Barta bounds for the 5gδ level of SiH¹⁴⁺ at R = 0.8

An electron in ℝ³ has H = −½Δ − 14/r_A − 1/r_B in atomic units, with A and B fixed 0.8 apart. With ξ = (r_A+r_B)/0.8 and η = (r_B−r_A)/0.8, 5gδ is ρ²e^(2iφ)f(ξ)g(η), in cylindrical ρ and φ, where f has no node and g has 2 nodes. We enclose its energy E without any integral.

Bounds are rounded outwards (lower ones down, upper ones up). Gaps come from the printed bounds.

For E = −(25/8)p², 2r_Ar_B(H−E) acts on fg as the sum of
X = −(ξ²−1)∂² − 6ξ∂ + p²(ξ²−1) − 12ξ and Y = −(1−η²)∂² + 6η∂ + p²(1−η²) − 10.4η.
X's lowest eigenvalue α and Y's third β grow with p and cancel at 5gδ, so α + β ≥ 0 at some p proves E ≥ −(25/8)p². Barta's inequality, applied between the nodes, keeps them within the ranges of Xf/f and Yg/g for trial functions with the right numbers of nodes. These ratios have poles unless Xf and Yg vanish at the nodes.

From below, take p = 1.2035, t = (ξ−1)/(ξ+1) in [0,1), and f = (ξ+1)^(1.9855) e^(−1.2035ξ)h(t). Then Xf/f has the term (2.407×4.9855 − 12)ξ ≥ 0.0000985, and the rest is −10.7356 − 7.9132t − [t(1−t)²h″ + (3 − 2.843t − 4.971t²)h′]/h. Put h = exp(∫v dt) with v = 0.9089. That makes the rest
−13.4623 − 6.1553t + 6.1703t² − 0.8261t³,
whose turning and end values are −13.4623 at t = 0, −15.1194 at 0.56 and −14.2734 at 1. Adding the ξ term's 0.0000985, α ≥ −15.120.
Put g = (η+0.1309)(η−0.5655)exp(∫v dη) with v = ℓ + (η+0.1309)(η−0.5655)(−0.0054 + 0.0009η), where ℓ ≈ 1.0405 + 0.0312η has the least degree that makes Yg vanish at −0.1309 and 0.5655. Then Yg/g = 1.4484 − 10.4η − 1.4484η² − (1−η²)(1.1169 + 0.0581η − 0.0082η² + 0.0015η³ + (9×10⁻⁵)η⁴ − (1×10⁻⁵)η⁵ + (8×10⁻⁷)η⁶) + 6η(1.0409 + 0.0335η − 0.0058η² + 0.0009η³) − (−14.7960 − 4.2115η − 0.1258η² + 0.0224η³ − 0.0036η⁴), the last bracket coming from differentiating the factor (η+0.1309)(η−0.5655). That is
15.1275 − 0.0013η + 0.0034η² − 0.0005η³ + 0.0007η⁴ + 0.0015η⁵ + (9×10⁻⁵)η⁶ − (1×10⁻⁵)η⁷ + (8×10⁻⁷)η⁸,
whose turning and end values are 15.1319 at η = −1, 15.1273 at 0.19 and 15.1313 at 1. So β ≥ 15.127, α + β ≥ 0.007, and E ≥ −(25/8)(1.2035)² ≥ −4.527. Here and below, coefficients are shown rounded, but each step and value uses the exact ones.

From above, take p = 1.1, and f = (ξ+1)^(2.45) e^(−1.1ξ)h(t). Then Xf/f has the term (2.2×5.45 − 12)ξ ≤ −0.01, and the rest is −12.74 − 10.903t − [t(1−t)²h″ + (3 − 1.5t − 5.9t²)h′]/h. Put h = exp(∫v dt) with v = 1.48. That makes the rest
−17.18 − 10.873t + 13.113t² − 2.190t³,
whose turning and end values are −17.180 at t = 0, −19.621 at 0.47 and −17.131 at 1. Adding the ξ term's −0.01, α ≤ −17.14.
Put g = (η+0.13)(η−0.56)exp(∫v dη) with v ≈ 1.042 − 0.079η, which makes Yg vanish at −0.13 and 0.56. Then Yg/g = 1.21 − 10.4η − 1.21η² − (1−η²)(1.008 − 0.164η + 0.006η²) + 6η(1.042 − 0.079η) − (−15.159 − 4.102η + 0.315η²)
= 15.361 + 0.120η − 0.995η² − 0.164η³ + 0.006η⁴,
whose turning and end values are 14.417 at η = −1, 15.365 at 0.06 and 14.328 at 1. So β ≤ 15.37, α + β ≤ −1.77, and E ≤ −(25/8)(1.1)² ≤ −3.78.

At p = 1.2035, α's floor −15.120 becomes −18.65 without the coefficient 0.9089. At p = 1.2035, β's floor 15.127 becomes 12.95 with the node −0.1309 at −0.1809, 9.96 with the node −0.1309 at −0.0809, 7.98 with the node 0.5655 at 0.5155, 11.41 with the node 0.5655 at 0.6155, 15.087 without the coefficient −0.0054 and 15.124 without the coefficient 0.0009. Without (ξ+1)^(1.9855), Xf/f would fall like −4.779ξ and give no bound.

Tuning p, the nodes and the polynomials in the two exponents, of the listed degrees in t and η, gives these bounds on E. It starts from a fit to the finite-difference results below. The slack is how far the floors lie under α and β at the true p.
degrees | lower | upper | gap/(−E) | slack under α, β | time
0, 2 | −5.21 | −3.15 | 46% | 4, 0.02 | 70 ms
0, 3 | −5.21 | −3.15 | 46% | 4, 0.002 | 90 ms
1, 4 | −4.53 | −4.21 | 7.1% | 0.06, 8×10⁻⁵ | 90 ms
1, 5 | −4.53 | −4.21 | 7.1% | 0.06, 4×10⁻⁶ | 0.1 s
2, 6 | −4.5155 | −4.5057 | 0.22% | 0.02, <10⁻⁶ | 0.1 s
3, 8 | −4.5127 | −4.5108 | 0.042% | 0.0008, <10⁻⁶ | 0.1 s
4, 10 | −4.51255 | −4.51241 | 0.0031% | 0.0002, <10⁻⁶ | 0.3 s

Finite differences, uncertified, give E ≈ −4.51249 and α = −β ≈ −15.13, with g vanishing at η ≈ −0.131 and 0.565.